Lowest level of a polyomino of 16 squares with free and attractive walls

· A · · ·
B C D · ·
E F G H I
J K L M N
· O P · ·

In the union of these 16 unit squares, a particle has the energy ∫|∇ψ|² + ∮αψ², so that ∂ψ/∂n + αψ = 0 on the boundary. Here α = −2 along the bottom of OP; and α = 0 (free, or Neumann) on every other wall. Bound the lowest eigenvalue λ, in the continuum. Where is the coarse lower bound's slack?

Bounds are rounded outwards (lower ones down, upper ones up). Gaps come from the printed bounds.

A constant ψ gives λ ≤ (−2×2)/16 = −1/4. Along a straight run of squares, the energy per unit probability is at least the lowest level of an interval with the same length and end coefficients.

direction | runs | length | α at the ends | level ≥
along x | A | 1 | 0, 0 | 0
along x | BCD | 3 | 0, 0 | 0
along x | EFGHI, JKLMN | 5 | 0, 0 | 0
along x | OP | 2 | 0, 0 | 0
along y | ACFKO | 5 | −2, 0 | −4.0001
along y | BEJ | 3 | 0, 0 | 0
along y | DGLP | 4 | −2, 0 | −4.0001
along y | HM, IN | 2 | 0, 0 | 0

No square's two runs are cheaper than A's, so slicing gives λ ≥ −4.0001.

From above, try a piecewise bilinear ψ with these corner values:

 ·  0  0  ·  ·  ·
 0  0  0  0  ·  ·
 0  0  0  0  0  0
 0  0  0  0  0  0
 0  1  2  1  0  0
 · 16 16 16  ·  ·

Summed over A to P, ∫|∇ψ|² = (0 + 0 + 0 + 0 + 0 + 0 + 0 + 0 + 0 + 4 + 16 + 16 + 4 + 0 + 1264 + 1264)/6 = 428 and ∫ψ² = (0 + 0 + 0 + 0 + 0 + 0 + 0 + 0 + 0 + 4 + 28 + 28 + 4 + 0 + 3388 + 3388)/36 = 190. The integral of ψ² is 512 where α = −2. So λ ≤ −298/95 ≤ −3.136.

Hersch's method gives each shared edge its own number p, and adds p∫ψ² over that edge to the energy on one side and −p∫ψ² on the other, which changes nothing in total. Each square then separates into intervals with these Robin coefficients at their ends (α at walls), and λ is at least the lowest square's level. The table gives each interval's two coefficients and its ground state, with rounded constants and coordinates measured within the square, and adds up the exact levels, each rounded down.

square | x ends: ground state | y ends: ground state | level ≥
A | (0, 0): 1 | (−1.92, 0): cosh(1.99(1−y)) | −3.9710
B | (0, −0.11): cosh(0.338x) | (−1.89, 0): cosh(1.97(1−y)) | −0.1142 − 3.8638 = −3.9780
C | (0.11, −0.09): cos(0.100x − 0.83) | (−1.99, 1.92): cosh(1.99(1−y) + 2.0) | 0.0100 − 3.9655 = −3.9555
D | (0.09, 0): cos(0.296(1−x)) | (−1.94, 0): cosh(2.01(1−y)) | 0.0873 − 4.0434 = −3.9561
E | (0, −0.48): cosh(0.753x) | (−1.84, 1.89): sinh(1.84(1−y) + 2.1) | −0.5676 − 3.3809 = −3.9485
F | (0.48, 0.01): cos(0.651x − 0.64) | (−2.09, 1.99): cosh(2.09(1−y) + 1.8) | 0.4235 − 4.3748 = −3.9513
G | (−0.01, 0.42): cos(0.597x + 0.017) | (−2.08, 1.94): cosh(2.08(1−y) + 1.7) | 0.3559 − 4.3360 = −3.9801
H | (−0.42, 1.76): sin(0.642(1−x) + 0.35) | (−2.03, 0): cosh(2.09(1−y)) | 0.4116 − 4.3796 = −3.9680
I | (−1.76, 0): cosh(1.85(1−x)) | (−0.47, 0): cosh(0.744(1−y)) | −3.4202 − 0.5538 = −3.9740
J | (0, −2.2): cosh(2.25x) | (0, 1.84): cos(1.05y) | −5.0602 + 1.1058 = −3.9544
K | (2.2, 0): cos(1.11(1−x)) | (−2.27, 2.09): cosh(2.27(1−y) + 1.6) | 1.2215 − 5.1621 = −3.9406
L | (0, 2.26): cos(1.11x) | (−2.28, 2.08): cosh(2.28(1−y) + 1.5) | 1.2390 − 5.2085 = −3.9695
M | (−2.26, 2.03): cosh(2.26(1−x) + 1.5) | (0, 2.03): cos(1.08y) | −5.1197 + 1.1693 = −3.9504
N | (−2.03, 0): cosh(2.09(1−x)) | (0, 0.47): cos(0.636y) | −4.3796 + 0.4048 = −3.9748
O | (0, 0): 1 | (−2, 2.27): sinh(2.00(1−y) + 1.4) | −3.9810
P | (0, 0): 1 | (−2, 2.28): sinh(2.00(1−y) + 1.4) | −3.9804

Hence λ ≥ −3.9810, set by O. Subdividing tightens this. Each row below uses the optimal p on its grid for the lower bound, and Rayleigh–Ritz with piecewise biquadratic functions for the upper one. Graded parts grow as 1:3:5:… from both ends.

parts per side | numbers p | functions | lower | upper | gap/(−upper) | time
1 | 22 | 85 | −3.9803 | −3.9046 | 1.9% | 10 ms
2 equal | 108 | 297 | −3.9764 | −3.9649 | 0.29% | 20 ms
4 graded | 472 | 1105 | −3.9732 | −3.9704 | 0.071% | 60 ms
8 graded | 1968 | 4257 | −3.97214 | −3.97160 | 0.014% | 0.2 s
16 graded | 8032 | 16705 | −3.97184 | −3.97171 | 0.0033% | 1.1 s

With undivided squares, the best p makes all 16 levels equal, and their Lagrange multipliers act as probabilities. On the best trial state the 16 inequalities have a total slack of −3.97171 − (−3.9803) ≈ 0.0086. The shares, uncertified, are:

square | multiplier | trial probability | slack
O | 49.2% | 49.2% | 16.4%
P | 49.2% | 49.2% | 16.7%
K | 0.7% | 0.7% | 16.7%
L | 0.7% | 0.7% | 17.1%
J | 0.1% | 0.1% | 16.7%
M | 0.1% | 0.1% | 16.1%
the other ten together | <0.1% | <0.1% | 0.3%